BC₃²²⁺ as a trapezoid: a lower bound from the local energy, built term by term

An electron moves around these fixed nuclei, with positions (x, y, z) in bohr:
  1: charge 5 at (−0.117, 0.134, 0)
  2: charge 6 at (−0.117, −0.106, 0)
  3: charge 6 at (0.092, 0.254, 0)
  4: charge 6 at (0.092, −0.226, 0)
E is the ground-state energy. In atomic units, without the constant repulsion between the nuclei, H = −∇²/2 + V, where V is the sum over the nuclei of −(charge)/(distance from the nucleus). Write Δ for ∇².
A variational calculation with many Gaussians gives E ≈ −81.09 (computed). The task is to prove a lower bound without a basis set.

Terms that are alike share a coefficient, and are written as sums:
  Σ is over all the nuclei
  Σ_A is over nucleus 1
  Σ_B is over nucleus 2
  Σ_C is over nucleus 3
  Σ_D is over nucleus 4
  Σ_K is over the pair (1, 2), 0.24 apart
  Σ_M is over the pair (2, 4), 0.24 apart
  Σ_N is over the pair (3, 4), 0.48 apart
Inside a sum, a is the electron's distance from the first nucleus and b from the second. So |∇a| = 1 and Δa = 2/a, and c = ∇a·∇b is the cosine of the angle between the directions to the two nuclei. Also r² = x² + y² + z².

The local energy of φ = exp(−S) is
  W = Hφ/φ = V + ΔS/2 − |∇S|²/2.
For any state ψ, integration by parts gives ⟨ψ|H − W|ψ⟩ = ∫|∇ψ − ψ∇φ/φ|²/2 ≥ 0, so E ≥ inf W (Barta's inequality). Here S must be finite inside the region. It may have cusps, but no kink across a surface, which would add a delta function to W. W is concave in the coefficients of S, so optimizing them is a convex problem with one constraint for each configuration, and only a few constraints are active. Adding a multiple of f to S changes W at the rate Δf/2 − ∇S·∇f. It can raise the best bound by at most its coefficient times the sum of these rates, weighted by the active constraints' Lagrange multipliers. Limits are for ε → 0⁺. Where W diverges, the constraint is that its leading coefficient is not negative, and the rates are those of that coefficient. The rates use the printed coefficients. Multipliers and optimized values are only computed. The multipliers add up to 1, apart from those where W diverges, and negligible ones are left out. “Proved” means that W ≥ the bound was verified for all configurations by interval arithmetic on boxes, with 1/r as a coordinate far away, and with each pole bounded through its coefficient. Proved bounds are rounded down, and the gaps and their percentages come from the bounds and E as printed.

Start with S = α Σ_A(a) + β Σ_B(a) + γ Σ_C(a) + δ Σ_D(a), a product of orbitals on all the nuclei. W's poles at the nuclei must not be negative, so α ≥ 5, β ≥ 6, γ ≥ 6 and δ ≥ 6. But far away all the ∇a are parallel, so |∇S|² tends to at least 529, and the best bound is only −529/2. S needs each cusp only near its own nucleus.

Each new term comes from a scan of simple ones, with additive constants sized from the variational calculation. Every candidate in turn is added, with all the coefficients roughly optimized, and one is picked by how close its bound comes to the computed E, with a penalty for a long formula. The other candidates shown are sampled afterwards, favouring those that gain, but leaving out any that beat it or nearly tie. Pairs of the candidates shown are tried too, though some may be skipped. A pair is kept only if it looks clearly better than those tried that include the term picked and have no tiny coefficient. The search also tries dropping a term that it added earlier, or changing any additive constant in it. These tries are reported only when they are adopted.

Round 1. About 410 candidates are tried for a term ηf, including these:
  f = x²/(0.1 + r²)², Δf = 2/(0.1 + r²)² − 28x²/(0.1 + r²)³ + 24r²x²/(0.1 + r²)⁴.
  f = Σ_N(ab/(a + b)), Δf = Σ_N(2a/(b(a + b)) + 2b/(a(a + b)) + 2c/(a + b) − 2a(2 + c)/(a + b)² − 2b(2 + c)/(a + b)² + 4ab(1 + c)/(a + b)³).
  f = Σ_D(ln(0.1 + a²)), Δf = Σ_D(6/(0.1 + a²) − 4a²/(0.1 + a²)²).
  f = Σ_N(a/(0.5 + b)), Δf = Σ_N(2/(a(0.5 + b)) − 2a/(b(0.5 + b)²) − 2c/(0.5 + b)² + 2a/(0.5 + b)³).
  f = ln(Σ_A(exp(−6a)) + 1.5 Σ_B(exp(−6a)) + Σ_C(exp(−6a)) + Σ_D(exp(−6a))).
  f = 1/(0.1 + r²), Δf = 8r²/(0.1 + r²)³ − 6/(0.1 + r²)².
With all the coefficients optimized again:
  f | best η | bound
  x²/(0.1 + r²)² | no gain (meaning under about 1% of what is left to gain)
  Σ_N(ab/(a + b)) | 13 | −138.7
  Σ_D(ln(0.1 + a²)) | no gain
  Σ_N(a/(0.5 + b)) | −9.2 | −159.1
  ln(Σ_A(exp(−6a)) + 1.5 Σ_B(exp(−6a)) + Σ_C(exp(−6a)) + Σ_D(exp(−6a))) | −1.3 | −83.4
  1/(0.1 + r²) | no gain
Keep ln(Σ_A(exp(−6a)) + 1.5 Σ_B(exp(−6a)) + Σ_C(exp(−6a)) + Σ_D(exp(−6a))), so that S = α Σ_A(a) + β Σ_B(a) + γ Σ_C(a) + δ Σ_D(a) + η ln(Σ_A(exp(−6a)) + 1.5 Σ_B(exp(−6a)) + Σ_C(exp(−6a)) + Σ_D(exp(−6a))).
With η = −1.31, δ = 0.87, γ = 0.5, β = 0.54 and α = 0.84, E ≥ −83.6 is proved, which leaves a gap of 2.5 to the computed E.
At the optimum, the active constraints are:
  (1) (−0.03, 0.06, 0.11), 0.16 from nucleus 1: multiplier 0.58
  (2) (−0.16, −0.17, 0), 0.077 from nucleus 2: multiplier 0.22
  (3) (−0.13, 0.23, 0), 0.097 from nucleus 1: multiplier 0.14
  (4) (0.09, −0.28, 0), 0.054 from nucleus 4: multiplier 0.06

Round 2. About 340 candidates are tried for a term ζf, including these:
  f = ln(Σ(a)), for which, with m for the sum, ∇m = Σ((1)∇a), Δm = Σ(2/a) and Δf = Δm/m − |∇m|²/m².
  f = x²/(0.03 + r²)², Δf = 2/(0.03 + r²)² − 28x²/(0.03 + r²)³ + 24r²x²/(0.03 + r²)⁴.
  f = x²/(0.1 + r²)².
  f = ln(Σ(1/(0.3 + a))), for which, with m for the sum, ∇m = Σ((−1/(0.3 + a)²)∇a), Δm = Σ(2/(0.3 + a)³ − 2/(a(0.3 + a)²)) and Δf = Δm/m − |∇m|²/m².
With all the coefficients optimized again:
  f | rates at (1), (2), (3), (4) | weighted sum | best ζ | bound
  ln(Σ(a)) | 4.5, −11, −10, −12 | −1.9 | −0.13 | −83.24
  x²/(0.03 + r²)² | 440, −32, 63, 76 | 260 | 0.00059 | −83.31
  x²/(0.1 + r²)² | 75, −47, 1.4, 20 | 35 | 0.0063 | −83.24
  ln(Σ(1/(0.3 + a))) | 0.039, 2.5, 3.2, −2.2 | 0.89 | 0.89 | −82.90
Keep ln(Σ(1/(0.3 + a))), so that S = α Σ_A(a) + β Σ_B(a) + γ Σ_C(a) + δ Σ_D(a) + η ln(Σ_A(exp(−6a)) + 1.5 Σ_B(exp(−6a)) + Σ_C(exp(−6a)) + Σ_D(exp(−6a))) + ζ ln(Σ(1/(0.3 + a))).
With ζ = 0.9, η = −1.53, δ = 1.12, γ = 0.8, β = 0.5 and α = 0.96, E ≥ −82.95 is proved, which leaves a gap of 1.9.
At the optimum, the active constraints are:
  (1) (−0.088, 0.047, 0.136), 0.16 from nucleus 1: multiplier 0.66
  (2) (−0.07, −0.25, 0), 0.15 from nucleus 2: multiplier 0.23
  (3) (−0.22, 0.04, 0), 0.14 from nucleus 1: multiplier 0.11
  (4) (0.092 + ε, 0.254, 0), on nucleus 3: εW → γ − 4.24η − 1.41ζ − 6 (to three digits), multiplier 1.4
  (5) (0.092 + ε, −0.226, 0), on nucleus 4: εW → δ − 4.02η − 1.41ζ − 6 (to three digits), multiplier 0.43
  (6) (ε − 0.117, −0.106, 0), on nucleus 2: εW → β − 4.38η − 1.32ζ − 6 (to three digits), multiplier 0.086

Round 3. About 340 candidates are tried for a term κf, including these:
  f = Σ_B(ln(0.01 + a²)), Δf = Σ_B(6/(0.01 + a²) − 4a²/(0.01 + a²)²).
  f = Σ_N(ln(0.01 + ab)), Δf = Σ_N(2a/(b(0.01 + ab)) + 2b/(a(0.01 + ab)) + 2c/(0.01 + ab) − a²/(0.01 + ab)² − b²/(0.01 + ab)² − 2abc/(0.01 + ab)²).
  f = xy/√(0.01 + r²), Δf = 3r²xy/((0.01 + r²)²√(0.01 + r²)) − 7xy/((0.01 + r²)√(0.01 + r²)).
  f = xy/√(0.1 + r²), Δf = 3r²xy/((0.1 + r²)²√(0.1 + r²)) − 7xy/((0.1 + r²)√(0.1 + r²)).
  f = Σ_N(ln(0.1 + ab)), Δf = Σ_N(2a/(b(0.1 + ab)) + 2b/(a(0.1 + ab)) + 2c/(0.1 + ab) − a²/(0.1 + ab)² − b²/(0.1 + ab)² − 2abc/(0.1 + ab)²).
With all the coefficients optimized again:
  f | rates at (1), (2), (3), (4), (5), (6) | weighted sum | best κ | bound
  Σ_B(ln(0.01 + a²)) | −14, −11, −8.8, 0, 0, 0 | −13 | −0.029 | −82.72
  Σ_N(ln(0.01 + ab)) | −9.3, −10, −22, 48, 48, 0 | 77 | 0.013 | −82.68
  xy/√(0.01 + r²) | 1.4, −4.0, 2.5, 0, 0, 0 | 0.28 | no gain
  xy/√(0.1 + r²) | 0.558, −2.83, 1.56, 0, 0, 0 | −0.11 | no gain
  Σ_N(ln(0.1 + ab)) | −3.5, −0.23, −13, 4.8, 4.8, 0 | 5.0 | 0.14 | −82.55
Keep Σ_N(ln(0.1 + ab)), so that S = α Σ_A(a) + β Σ_B(a) + γ Σ_C(a) + δ Σ_D(a) + η ln(Σ_A(exp(−6a)) + 1.5 Σ_B(exp(−6a)) + Σ_C(exp(−6a)) + Σ_D(exp(−6a))) + ζ ln(Σ(1/(0.3 + a))) + κ Σ_N(ln(0.1 + ab)).
With κ = 0.14, ζ = 1, η = −1.47, δ = 0.83, γ = 0.64, β = 0.9 and α = 1.05, E ≥ −82.61 is proved, which leaves a gap of 1.5.
At the optimum, the active constraints are:
  (1) (−0.015, 0.038, 0.125), 0.19 from nucleus 1: multiplier 0.62
  (2) (−0.08, −0.28, 0), 0.18 from nuclei 2 and 4: multiplier 0.22
  (3) (−0.16, 0.2, 0), 0.079 from nucleus 1: multiplier 0.16
  (4) (ε − 0.117, −0.106, 0), on nucleus 2: εW → β − 4.38η − 1.32ζ − 6 (to three digits), multiplier 1.3
  (5) (0.092 + ε, −0.226, 0), on nucleus 4: εW → δ − 4.02η − 1.41ζ + 4.8κ − 6 (to three digits), multiplier 0.46
  (6) (ε − 0.117, 0.134, 0), on nucleus 1: εW → α − 3.59η − 1.32ζ − 5 (to three digits), multiplier 0.14

Round 4. About 330 candidates are tried for a term νf, including these:
  f = ln(0.5 Σ_A(exp(−12a)) + Σ_B(exp(−12a)) + Σ_C(exp(−12a)) + Σ_D(exp(−12a))).
  f = ln(10 Σ_A(exp(−6a)) + Σ_B(exp(−6a)) + Σ_C(exp(−6a)) + Σ_D(exp(−6a))).
  f = ln(Σ_A(exp(−12a)) + 1.5 Σ_B(exp(−12a)) + Σ_C(exp(−12a)) + Σ_D(exp(−12a))).
  f = Σ_A(a²/(0.5 + a)), Δf = Σ_A(6/(0.5 + a) − 6a/(0.5 + a)² + 2a²/(0.5 + a)³).
With all the coefficients optimized again:
  f | rates at (1), (2), (3), (4), (5), (6) | weighted sum | best ν | bound
  ln(0.5 Σ_A(exp(−12a)) + Σ_B(exp(−12a)) + Σ_C(exp(−12a)) + Σ_D(exp(−12a))) | 38, 42, −9.9, −11, −11, −9.7 | 10 | 0.095 | −82.19
  ln(10 Σ_A(exp(−6a)) + Σ_B(exp(−6a)) + Σ_C(exp(−6a)) + Σ_D(exp(−6a))) | −0.32, 26, −18, −1.6, −2.8, −5.7 | −1.5 | −0.15 | −82.33
  ln(Σ_A(exp(−12a)) + 1.5 Σ_B(exp(−12a)) + Σ_C(exp(−12a)) + Σ_D(exp(−12a))) | 34, 43, −21, −11, −11, −10 | 6.4 | 0.046 | −82.42
  Σ_A(a²/(0.5 + a)) | 1.1, −3.6, 2.2, 0, 0, 0 | 0.24 | 0.21 | −82.51
Keep ln(0.5 Σ_A(exp(−12a)) + Σ_B(exp(−12a)) + Σ_C(exp(−12a)) + Σ_D(exp(−12a))), so that S = α Σ_A(a) + β Σ_B(a) + γ Σ_C(a) + δ Σ_D(a) + η ln(Σ_A(exp(−6a)) + 1.5 Σ_B(exp(−6a)) + Σ_C(exp(−6a)) + Σ_D(exp(−6a))) + ζ ln(Σ(1/(0.3 + a))) + κ Σ_N(ln(0.1 + ab)) + ν ln(0.5 Σ_A(exp(−12a)) + Σ_B(exp(−12a)) + Σ_C(exp(−12a)) + Σ_D(exp(−12a))).
With ν = 0.1, κ = 0.12, ζ = 1.2, η = −1.85, δ = 0.81, γ = 0.45, β = 0.58 and α = 0.92, E ≥ −82.22 is proved, which leaves a gap of 1.1.
At the optimum, the active constraints are:
  (1) (−0.041, −0.05, 0.154), 0.18 from nucleus 2: multiplier 0.75
  (2) (−0.186, 0.175, 0), 0.080 from nucleus 1: multiplier 0.18
  (3) (0.1, −0.1, 0.04), 0.13 from nucleus 4: multiplier 0.05
  (4) (0.06, 0.13, 0), 0.13 from nucleus 3: multiplier 0.02
  (5) (ε − 0.117, −0.106, 0), on nucleus 2: εW → β − 4.38η − 1.32ζ − 11ν − 6 (to three digits), multiplier 1.5
  (6) (0.092 + ε, −0.226, 0), on nucleus 4: εW → δ − 4.02η − 1.41ζ + 4.8κ − 11.3ν − 6 (to three digits), multiplier 0.81

Round 5. About 320 candidates are tried for a term τf, including these:
  f = ln(Σ(1/(0.1 + a)²)), for which, with m for the sum, ∇m = Σ((−2/(0.1 + a)³)∇a), Δm = Σ(6/(0.1 + a)⁴ − 4/(a(0.1 + a)³)) and Δf = Δm/m − |∇m|²/m².
  f = Σ_K((a − b)⁴), Δf = Σ_K(8(a − b)³/a − 8(a − b)³/b + 24(1 − c)(a − b)²).
  f = Σ_B(ln(0.05 + a)), Δf = Σ_B(2/(a(0.05 + a)) − 1/(0.05 + a)²).
  f = Σ_B(1/(0.03 + a²)), Δf = Σ_B(8a²/(0.03 + a²)³ − 6/(0.03 + a²)²).
  f = z²/(0.1 + r²)², Δf = 2/(0.1 + r²)² − 28z²/(0.1 + r²)³ + 24r²z²/(0.1 + r²)⁴.
  f = Σ_K((a − b)²/(a + b)²), Δf = Σ_K(4(a − b)/(a(a + b)²) − 4(a − b)/(b(a + b)²) + 4(1 − c)/(a + b)² − 4(a − b)²/(a(a + b)³) − 4(a − b)²/(b(a + b)³) + 12(1 + c)(a − b)²/(a + b)⁴).
With all the coefficients optimized again:
  f | rates at (1), (2), (3), (4), (5), (6) | weighted sum | best τ | bound
  ln(Σ(1/(0.1 + a)²)) | 23, 13, 6.8, −4.2, −17, −17 | −19 | −0.018 | −81.98
  Σ_K((a − b)⁴) | 0.035, −0.098, 0.046, 0.064, −0.055, 0 | −0.070 | −2.6 | −82.09
  Σ_B(ln(0.05 + a)) | −15, −15, −10, −1.1, 20, 0 | 16 | 0.0077 | −82.10
  Σ_B(1/(0.03 + a²)) | 390, 320, 310, 99, 0, 0 | 370 | 0.00093 | −81.93
  z²/(0.1 + r²)² | −160, 37, 47, 69, 0, 0 | −110 | −0.0017 | −82.06
  Σ_K((a − b)²/(a + b)²) | 7.9, 7.9, 4.3, 4.7, −17, 0 | −18 | −0.014 | −81.99
Keep Σ_B(1/(0.03 + a²)), so that S = α Σ_A(a) + β Σ_B(a) + γ Σ_C(a) + δ Σ_D(a) + η ln(Σ_A(exp(−6a)) + 1.5 Σ_B(exp(−6a)) + Σ_C(exp(−6a)) + Σ_D(exp(−6a))) + ζ ln(Σ(1/(0.3 + a))) + κ Σ_N(ln(0.1 + ab)) + ν ln(0.5 Σ_A(exp(−12a)) + Σ_B(exp(−12a)) + Σ_C(exp(−12a)) + Σ_D(exp(−12a))) + τ Σ_B(1/(0.03 + a²)).
With τ = 0.0009, ν = 0.09, κ = 0.14, ζ = 1.2, η = −1.81, δ = 0.77, γ = 0.46, β = 0.67 and α = 0.965, E ≥ −81.96 is proved, which leaves a gap of 0.87.
At the optimum, the active constraints with the largest multipliers, apart from those where W diverges, are:
  (1) (−0.02, −0.042, 0.096), 0.15 from nucleus 2: multiplier 0.41
  (2) (−0.15, 0.18, 0.15), 0.16 from nucleus 1: multiplier 0.34
  (3) (−0.155, −0.123, 0), 0.042 from nucleus 2: multiplier 0.09
  (4) (0.02, 0.16, 0.17), 0.21 from nucleus 3: multiplier 0.06

Round 6. About 320 candidates are tried for a term ξf, including these:
  f = Σ_K((a − b)²), Δf = Σ_K(12 − 4a/b − 4b/a − 4c).
  f = Σ_D(1/(0.01 + a²)), Δf = Σ_D(8a²/(0.01 + a²)³ − 6/(0.01 + a²)²).
  f = Σ_D(ln(0.01 + a²)), Δf = Σ_D(6/(0.01 + a²) − 4a²/(0.01 + a²)²).
  f = Σ_K(1/(a² + b²)), Δf = Σ_K(−12/(a² + b²)² + 8a²/(a² + b²)³ + 8b²/(a² + b²)³ + 16abc/(a² + b²)³).
  f = Σ_M(a/(0.05 + b)), Δf = Σ_M(2/(a(0.05 + b)) − 2a/(b(0.05 + b)²) − 2c/(0.05 + b)² + 2a/(0.05 + b)³).
  f = ln(0.1 + r²), Δf = 6/(0.1 + r²) − 4r²/(0.1 + r²)².
  f = ln(Σ(1/(0.1 + a)²)).
With all the coefficients optimized again:
  f | best ξ | bound
  Σ_K((a − b)²) | no gain
  Σ_D(1/(0.01 + a²)) | 0.000070 | −81.92
  Σ_D(ln(0.01 + a²)) | −0.0050 | −81.91
  Σ_K(1/(a² + b²)) | 0.00020 | −81.86
  Σ_M(a/(0.05 + b)) | −0.00059 | −81.89
  ln(0.1 + r²) | 0.072 | −81.90
  ln(Σ(1/(0.1 + a)²)) | −0.0054 | −81.87
Some of their pairs, including the one that looked best, as ξf + θg:
  f | g | best ξ, θ | bound
  Σ_K(1/(a² + b²)) | ln(0.1 + r²) | 0.00018, 0.035 | −81.84
  ln(0.1 + r²) | ln(Σ(1/(0.1 + a)²)) | 0.070, −0.017 | −81.77
  Σ_K((a − b)²) | ln(0.1 + r²) | −0.11, 0.080 | −81.89
  Σ_K((a − b)²) | Σ_D(ln(0.01 + a²)) | −0.15, −0.0067 | −81.90
Keep ln(0.1 + r²) and ln(Σ(1/(0.1 + a)²)), so that S = α Σ_A(a) + β Σ_B(a) + γ Σ_C(a) + δ Σ_D(a) + η ln(Σ_A(exp(−6a)) + 1.5 Σ_B(exp(−6a)) + Σ_C(exp(−6a)) + Σ_D(exp(−6a))) + ζ ln(Σ(1/(0.3 + a))) + κ Σ_N(ln(0.1 + ab)) + ν ln(0.5 Σ_A(exp(−12a)) + Σ_B(exp(−12a)) + Σ_C(exp(−12a)) + Σ_D(exp(−12a))) + τ Σ_B(1/(0.03 + a²)) + ξ ln(0.1 + r²) + θ ln(Σ(1/(0.1 + a)²)).
With θ = −0.02, ξ = 0.08, τ = 0.0009, ν = 0.07, κ = 0.15, ζ = 1.52, η = −1.8, δ = 0.717, γ = 0.44, β = 0.637 and α = 0.947, E ≥ −81.79 is proved, which leaves a gap of 0.70.

In all, S = 0.947 Σ_A(a) + 0.637 Σ_B(a) + 0.44 Σ_C(a) + 0.717 Σ_D(a) − 1.8 ln(Σ_A(exp(−6a)) + 1.5 Σ_B(exp(−6a)) + Σ_C(exp(−6a)) + Σ_D(exp(−6a))) + 1.52 ln(Σ(1/(0.3 + a))) + 0.15 Σ_N(ln(0.1 + ab)) + 0.07 ln(0.5 Σ_A(exp(−12a)) + Σ_B(exp(−12a)) + Σ_C(exp(−12a)) + Σ_D(exp(−12a))) + 0.0009 Σ_B(1/(0.03 + a²)) + 0.08 ln(0.1 + r²) − 0.02 ln(Σ(1/(0.1 + a)²))
gives E ≥ −81.79. The gap is 0.86% of the binding energy, −E.